Gap at charge neutrality of a Dirac cone in a centred rectangular superlattice with plane group c2mm

In the infinite plane, H = σ·p + U + mσz with p = −i∇ and

U = −0.8 C₁
m = 0.1
C₁ = cos x cos y

The coordinates are the phases of the reciprocal basis vectors b₁ and b₂, the second anticlockwise of the first, and energies are in units of ħ|b₁| times the cone's velocity. Reciprocal vectors G = (h, j) have integer entries with h + j even, and |G|² = h² + 2j². Number the bands in order as …, −1, 1, …, continuing from the bare cones. Bound Δ = min E₁(k) − max E₋₁(k).

Bounds, including those on ‖W‖ and |k| below, are rounded outwards (lower ones down, upper ones up). Percentages and bounds on Δ come from the printed numbers.

Term-by-term estimates bound the two entries of W = U + mσz: −0.7 ≤ 0.1 − 0.8 C₁ ≤ 0.9 and −0.9 ≤ −0.1 − 0.8 C₁ ≤ 0.7. So ‖W‖ ≤ 0.9.

H has no lowest level, so a truncated matrix A gives no bound by itself. In the window |E| < 1.1, and for |k| ≤ 1.061, an omitted wave keeps a margin d = |G| − 1.061 − 0.9 − 1.1. If every d is positive, the omitted block of H − E has an inverse between ±1/d, even while W is being switched on. So by the Schur complement, with N states kept, bands −1 and 1 lie between levels N/2 and N/2 + 1 of A − R and the same levels of A + R, where R = Σ W|p⟩⟨p|W/d over the omitted states. A bound counts only if it falls inside the window. Where a coarse search puts the edges:

states | least d | E₋₁ at Γ, in A | certified | E₁ at Γ, in A | certified
18 | (√11 − 1.061) − 2 ≈ 0.26 | −0.0894 | [−0.095, −0.083] | 0.0894 | [0.083, 0.095]
46 | (√24 − 1.061) − 2 ≈ 1.84 | −0.08920 | [−0.08921, −0.08919] | 0.08920 | [0.08919, 0.08921]

In A, E₋₁ is too low with 18 states, and E₁ is too high with 18 states. The lattice's symmetries, with the spin turned to match and time reversed for each reflection, leave 1/4 of the zone, a quadrilateral with corners Γ = (0, 0), (1, 0), (1, 1/4) and (0, 3/4).

k | bare cones | E₋₁ | E₁
Γ | 0, 0 | [−0.090, −0.089] | [0.089, 0.090]
(1/2, 1/2) | −0.87, 0.87 | [−0.803, −0.802] | [0.802, 0.803]
(1, 0) | −1.00, 1.00 | [−0.883, −0.881] | [0.881, 0.883]
(1, 1/4) | −1.06, 1.06 | [−0.870, −0.868] | [0.868, 0.870]

A is affine in k. On a triangle, the top Ritz value of A + R in the centre's states up to band −1 is convex, and so greatest at a corner. Six triangles give E₋₁ ≤ −0.009:

corners | top Ritz value there
Γ, (1/2, 1/8), (1/2, 1/2) | −0.013, −0.461, −0.781
Γ, (1/2, 1/2), (0, 3/8) | −0.015, −0.777, −0.476
Γ, (1, 0), (1/2, 1/8) | −0.009, −0.851, −0.485
(0, 3/8), (1/2, 1/2), (0, 3/4) | −0.497, −0.746, −0.830
(1/2, 1/8), (1, 0), (1, 1/4) | −0.488, −0.862, −0.853
(1/2, 1/8), (1, 1/4), (1/2, 1/2) | −0.484, −0.823, −0.748

For E₁, add to A − R a large multiple of the projector on the centre's states up to band −1. By its rank, the least eigenvalue is still at most the level that bounds E₁. That is concave, and so least at a corner. Six triangles give E₁ ≥ 0.009:

corners | least eigenvalue there
Γ, (1/2, 1/8), (1/2, 1/2) | 0.013, 0.460, 0.781
Γ, (1/2, 1/2), (0, 3/8) | 0.015, 0.777, 0.475
Γ, (1, 0), (1/2, 1/8) | 0.009, 0.850, 0.485
(0, 3/8), (1/2, 1/2), (0, 3/4) | 0.497, 0.745, 0.829
(1/2, 1/8), (1, 0), (1, 1/4) | 0.488, 0.861, 0.852
(1/2, 1/8), (1, 1/4), (1/2, 1/2) | 0.484, 0.822, 0.747

Conversely, E₋₁ ≥ −0.089207 at Γ and E₁ ≤ 0.089207 there too, so Δ ≤ 0.178414. The slack is the distance to that, as a share of its size. Now bisect the worst cell repeatedly, each half keeping its parent's bound if that is better.

triangles | max E₋₁ ≤ | min E₁ ≥ | Δ ≥ | slack | time
6 + 6 | −0.009 | 0.009 | 0.018 | 90% | 86 ms
24 + 24 | −0.074 | 0.074 | 0.148 | 17% | 0.4 s
100 + 100 | −0.089199 | 0.089199 | 0.178398 | 0.0090% | 1.5 s

So 0.178398 ≤ Δ ≤ 0.178414. Discarding the cells whose bounds rule them out puts the maximum within 0.0021 of Γ and the minimum within 0.0021 of Γ, up to symmetry.